Certified correlations of the spin-(1, ½) Heisenberg sawtooth chain

Each cell n ∈ ℤ has spins aₙ and bₙ of lengths 1 and ½ (ħ = 1), and

H = Σₙ [aₙ·bₙ + bₙ·aₙ₊₁ − 2 aₙ·aₙ₊₁].

Bound the mean of O = aₙ·aₙ₊₁, averaged over n, in every ground state, and then other correlations.

Bounds are rounded outwards (lower ones down, upper ones up). Widths come from the printed bounds.

The spectrum of O runs from −2 to 1. A matrix-product state of bond dimension χ = 48 has energy at most U = −3.3075 per cell. A ground state of H is a trial state for H + tΣₙO, so if that operator's energy is at least L(t), then t⟨O⟩ ≥ L(t) − U.

For t = 2, that operator is the sum of the translates of

K = a₁·b₁ + b₁·a₂.

For total spin 3/2, with a₁ + b₁ of length ½ or 3/2, the matrix is [[−7/6, √5/3], [√5/3, 1/6]]. The sectors of K begin at −1 for total spin ½, −1.5 for 3/2 and 1 for 5/2. So ⟨O⟩ ≥ (−1.5 + 3.3075)/2 ≥ 0.903.

Averaged over translations, any state's density matrix on the consecutive sites b₁, a₂, b₂, a₃, b₃, a₄, b₄, a₅, b₅ (written b₁…b₅) has equal marginals on its first and last seven spins. Minimizing the energy over all such matrices, at round values of t picked with hindsight from the optimization below, gives:

t | L(t) | ⟨O⟩
−10 | −13.272 | ≤ 0.997
−5 | −8.284 | ≤ 0.996
−2 | −5.304 | ≤ 0.999
0.5 | −2.850 | ≥ 0.915
1 | −2.371 | ≥ 0.936
2 | −1.455 | ≥ 0.926

With t optimized for each side, and shown rounded, the interval closes as follows. Each row rests on separate certificates, which are not printed. At infinite t, H drops out, which leaves a bound on O alone, such as an end of its spectrum. Widths are fractions of the operator's spectral range.

best cluster tried of each length, by L(0) | L(0) | best t (lower, upper) | ⟨O⟩ | width | time
a₁b₁a₂ | −3.50001 | 2.25, −∞ | 0.914 to 1 | 2.9% | 0.05 s
a₁…b₂ | −3.50001 | 2.25, −∞ | 0.914 to 1 | 2.9% | 0.06 s
a₁…a₃ | −3.401 | 2.08, −∞ | 0.916 to 1 | 2.8% | 0.09 s
a₁…b₃ | −3.383 | 1.78, −∞ | 0.923 to 1 | 2.6% | 0.1 s
a₁…a₄ | −3.341 | 1.35, −5.5 | 0.934 to 0.997 | 2.1% | 0.3 s
a₁…b₄ | −3.341 | 1.35, −5.5 | 0.934 to 0.997 | 2.1% | 0.5 s
b₁…b₅ | −3.336 | 1.24, −4.4 | 0.938 to 0.996 | 1.9% | 4 s

Without any U, b₁…b₅ allows −1.501 to 1; with U = −2.99999 (χ = 1), 0.779 to 1; with U = −3.244 (χ = 2), 0.896 to 1; with U = −3.2986 (χ = 4), 0.931 to 0.997.

The same method bounds other means. The last two columns, from the density matrix that gives L(0) and from the trial state, are uncertified.

operator | spectral range | proved on b₁…b₅ | width | at L(0) | trial state
aₙ·bₙ | 1.5 | −0.768 to −0.611 | 10% | −0.693 | −0.694
aₙ·aₙ₊₁ | 3 | 0.938 to 0.996 | 1.9% | 0.975 | 0.960
bₙ·bₙ₊₁ | 1 | 0.211 to 0.247 | 3.6% | 0.235 | 0.230
aₙ·bₙ₊₁ | 1.5 | −0.601 to −0.417 | 12% | −0.518 | −0.483
aₙ·aₙ₊₂ | 3 | 0.845 to 0.989 | 4.8% | 0.937 | 0.890
bₙ·bₙ₊₂ | 1 | 0.162 to 0.245 | 8.3% | 0.208 | 0.197
aₙ·bₙ₊₂ | 1.5 | −0.600 to −0.330 | 18% | −0.468 | −0.407
aₙ·aₙ₊₃ | 3 | 0.757 to 0.996 | 8.0% | 0.933 | 0.841
bₙ·bₙ₊₃ | 1 | 0.098 to 0.247 | 15% | 0.185 | 0.174

These averages over n have consequences. The spins aₙ and bₙ are entangled for at least some n, as −0.611 < −0.5, the limit for separable states.